Consistent marginals for the spin-(½, ½, 3/2, ½, ½) Heisenberg kagome strip

Each cell n ∈ ℤ has spins aₙ, bₙ, cₙ, dₙ and fₙ of lengths ½, ½, 3/2, ½ and ½ (ħ = 1), and

H = Σₙ [aₙ·cₙ + bₙ·cₙ + cₙ·dₙ + cₙ·fₙ − 0.25 (aₙ·dₙ + bₙ·fₙ) + 2 (dₙ·aₙ₊₁ + fₙ·bₙ₊₁)].

Bound the ground-state energy per cell, e, by requiring a cluster's density matrix to look translation invariant.

Gaps and percentages come from the printed, rounded numbers, unless stated otherwise.

On the consecutive sites a₁, b₁, c₁, d₁, f₁, a₂, b₂ (written a₁…b₂), sharing each term equally among its copies gives

K = a₁·c₁ + b₁·c₁ + c₁·d₁ + c₁·f₁ − (1/4) (a₁·d₁ + b₁·f₁) + 2 (d₁·a₂ + f₁·b₂),

whose translates add up to H. The lowest sectors of K begin at −6.383 for total spin ½ (14 multiplets), −5.176 for 3/2 (20) and −3.096 for 5/2 (15). So e ≥ −6.383 (bounds are verified and rounded outwards). Averaged over translations, the true state has the same reduced density matrix (marginal) on a₁b₁ and a₂b₂, and minimizing ⟨K⟩ under that condition raises the bound to −6.199. To see what matters, each row below requires one more operator to have the same mean on all its copies in the cluster. Each was picked for its gain and simplicity, from up to 13 tried at that step.

operator | copies' means in the previous optimal density matrix | e ≥ | part of the full gain so far
aₙ·bₙ | 0.25, 0.13 | −6.199 | 100%

The multipliers of these conditions add terms that cancel between translates. Rounded, they give the certificate

K′ = a₁·c₁ + b₁·c₁ + c₁·d₁ + c₁·f₁ − 0.25 a₁·d₁ − 0.25 b₁·f₁ + 2 d₁·a₂ + 2 f₁·b₂ + 2.4 a₁·b₁ − 2.4 a₂·b₂.

The lowest sectors of K′ begin at −6.2003 for total spin ½, −6.168 for 3/2 and −3.406 for 5/2. So e ≥ −6.201. The last row's −6.199 uses the multipliers before rounding, in a separate certificate.

On a₁…c₂, equal shares give −5.9298, and equal marginals on a₁b₁c₁ and a₂b₂c₂ give −5.8415.

operator | copies' means in the previous optimal density matrix | e ≥ | part of the full gain so far | lost if only this row is dropped (from unrounded values)
aₙ·bₙ | 0.250, 0.186 | −5.8742 | 63% | 22%
{aₙ·cₙ, cₙ·bₙ} (anticommutator) | 2.29, 1.56 | −5.8493 | 91% | 2%
aₙ·cₙ | −1.024, −1.004 | −5.8492 | 91% | 9%
bₙ·cₙ | −1.043, −1.003 | −5.8415 | 100% | 9%

Rounded, the multipliers of these conditions give

K″ = 0.16 a₁·c₁ + 0.84 a₂·c₂ + 0.16 b₁·c₁ + 0.84 b₂·c₂ + c₁·d₁ + c₁·f₁ − 0.25 a₁·d₁ − 0.25 b₁·f₁ + 2 d₁·a₂ + 2 f₁·b₂ + 0.52 a₁·b₁ − 0.52 a₂·b₂ − 0.06 {a₁·c₁, c₁·b₁} + 0.06 {a₂·c₂, c₂·b₂}.

The lowest sectors of K″ begin at −5.8420 for total spin 0, −5.8414 for 1 and −5.305 for 2. So e ≥ −5.8420. The last row's −5.8415 uses the multipliers before rounding, in a separate certificate.

Matrix-product states of bond dimension χ give e ≤ −4.975 (χ = 2), −5.579 (χ = 4), −5.657 (χ = 8), −5.675 (χ = 16) and −5.679 (χ = 32). The best product state found has −4.125, so the correlation energy is about 1.554. The table's three lower bounds impose no condition, equal means for the terms of H, and equal marginals. The gap from the third to −5.679 is given relative to the correlation energy.

best cluster tried of each length | states | no condition | terms of H | marginals | gap | time
a₁…b₂ | 256 | −6.383 | −6.383 | −6.199 | 33% | 0.3 s
a₁…c₂ | 1024 | −5.9298 | −5.866 | −5.8415 | 10% | 0.4 s
d₁…b₃ | 1024 | −5.841 | −5.841 | −5.841 | 10% | 0.4 s
a₁…f₂ | 4096 | −6.306 | −5.866 | −5.841 | 10% | 2 s

Hence −5.841 ≤ e ≤ −5.679. The lower bound comes from the marginals on a₁…f₂, by a separate certificate that is not printed. On a₁…f₂, operators outside H close 13% of the gap left at −5.866.

uncertified mean (a selection) | optimum on 7 spins | on 10 | trial state
aₙ·cₙ | −1.142 | −1.015 | −0.990
bₙ·cₙ | −1.142 | −1.015 | −0.990
cₙ·dₙ | −0.860 | −1.015 | −0.990
cₙ·fₙ | −0.860 | −1.015 | −0.990
aₙ·dₙ | 0.204 | 0.214 | 0.200
bₙ·fₙ | 0.204 | 0.214 | 0.200
dₙ·aₙ₊₁ | −0.524 | −0.418 | −0.405
fₙ·bₙ₊₁ | −0.524 | −0.418 | −0.405

The optimum has entropy 1.32 bits on a₁…b₂ but 1.79 on a₁b₁, a drop that no translation-invariant state can have. On a₁…f₂ the drop is 2.4 bits.

With coefficient g on O = dₙ·aₙ₊₁ + fₙ·bₙ₊₁, equal marginals within a₁…f₂ and freshly optimized trial states with χ ≤ 16 give:

g | e ≥ | e ≤ | product state | gap | ⟨O⟩ at the optimum | in the trial state
0.5 | −4.841 | −4.773 | −3.375 | 4.9% | −0.489 | −0.376
1 | −5.115 | −5.000 | −3.625 | 8.4% | −0.609 | −0.531
2 | −5.841 | −5.675 | −4.125 | 11% | −0.837 | −0.808
3 | −6.773 | −6.591 | −4.625 | 9.3% | −1.017 | −1.014
4 | −7.858 | −7.681 | −5.125 | 6.9% | −1.146 | −1.155